A spin glass with local fields on the triangular lattice, repeating every 12 sites

The infinite triangular lattice consists of the integer points (x, y), with metric R² = x² + xy + y². Spins σ = ±1 have H = −Σ J σσ′ − Σ η σ, with bonds on the pairs at R² = 1. The couplings have periods (4,0) and (0,3). Counting x from 0 along each row, the rows y = 0 to 2 of a cell are abcd, efgh, ijkl. Two letters name a bond, which may cross into the next cell. Unless listed, J = 1 and η = 0.

Sample 1: J = −1 on aj, bf, bj, bk, dg, di, el, gk; η = −1 on k; η = 1 on d; η = 2 on e.
Sample 2: J = −1 on ab, ad, ah, ai, cd; η = −2 on g; η = 2 on f.
Sample 3: J = −1 on ad, ai, ck, el, il; η = −1 on d, g; η = 1 on l; η = −2 on b; η = 2 on h.
Sample 4: J = −1 on ad, bc, cg, eh, ei; η = −1 on k; η = 1 on l; η = −2 on b, d, f; η = 2 on c.

Bound each sample's ground-state energy per cell, E₀, over all configurations of the infinite lattice.

Per cell, E = −S + 2W, where S is the sum of the strengths |J| and |η|, and W is that sum over the broken (positive) terms. A loop with a negative product of J, or a path [a…b] with a negative product of J and its two end fields, must break one of these terms. If such loops and paths are weighted so that those through each term add to at most its strength, their total weight is at most W. Those tried here repeat no letter, paths have at most 6 terms, and loops must close in the infinite lattice.

Sample 1 has S = 40. Its shortest candidates have 3 terms (adi, aij, bcf, bck, bef, cdg, dgh, dil, ehl, eil, ghk, gjk), and the best weights give W ≥ 7. Breaking ai, bc, be, dg, dl, el, gk in every cell would pay for these, but gives abfe no break. Allowing up to 4, 5 terms (37, 92 candidates) gives 8, 9.
The certificate puts weight 1 on bef, bck, dgh, gjk, aelh, [die], [ehk], abjfi, adlij. So E₀ ≥ −40 + 2·9 = −22.
Setting σ = +1 on the whole cell breaks aj, bf, bj, bk, dg, di, el, gk, k (a single letter is a field), so W = 9 and E₀ = −22. The shortest loops and paths proved 78% of W. A ground state can break terms with spare strength only at zero density, and here these are cd, cf, cg, cl, fg, kl.

Sample 2 has S = 40. Its shortest candidates have 3 terms ([fg], abe, abj, aeh, aij, cdg, cdl), and the best weights give W ≥ 4. Breaking ae, aj, cd, fg in every cell would pay for these, but gives [fjg] no break. Allowing up to 4 terms (19 candidates) gives 5.
The certificate puts weight 1 on aij, abe, cdg, [fg], [fjg]. So E₀ ≥ −40 + 2·5 = −30.
Setting σ = +1 only on a breaks ae, aj, cd, f, so W = 5 and E₀ = −30. The shortest loops and paths proved 80% of W. Strength is spare on ad, ah, bc, bf, bj, bk, cf, ck, cl, dh, di, dl, ef, eh, ei, el, fi, gh, gk, hk, hl, il, jk, kl.

Sample 3 has S = 43. Its shortest candidates have 3 terms ([dh], [dl], [gh], adh, aij, bck, ckl, dil, ehl), and the best weights give W ≥ 6. Breaking ai, ck, dh, dl, eh, gh in every cell would pay for these, but gives aelh no break. Allowing up to 4 terms (42 candidates) gives 8.
The certificate puts weight 1 on aij, adh, ehl, [dl], [gh], bckj, cdil, [bkh]. So E₀ ≥ −43 + 2·8 = −27.
Setting σ = −1 on the whole cell breaks ad, ai, ck, el, il, h, l, so W = 8 and E₀ = −27. The shortest loops and paths proved 75% of W. Strength is spare on ab, ae, be, bf, cf, cg, dg, ef, ei, fg, fi, fj, gj, gk, kl, b.

Sample 4 has S = 46. Its shortest candidates have 3 terms ([cd], [cf], [ck], [dl], [kl], adh, adi, aeh, bcf, bck, cdg, cfg, efi, ehl, eil), and the best weights give W ≥ 7. Breaking ad, cd, cf, ck, eh, ei, l in every cell would pay for these, but gives bclk no break. Allowing up to 4 terms (47 candidates) gives 8.
The certificate puts weight 1 on aeh, adi, cfg, efi, [ck], [cd], [dl], bclk. So E₀ ≥ −46 + 2·8 = −30.
Setting σ = −1 on the whole cell breaks ad, bc, cg, eh, ei, c, l, so W = 8 and E₀ = −30. The shortest loops and paths proved 88% of W. Strength is spare on ab, aj, be, bf, bj, dg, dh, el, fj, gh, gj, gk, hk, hl, ij, il, jk, b, f.

All this took 0.3 s, with the cell's loops and paths already listed.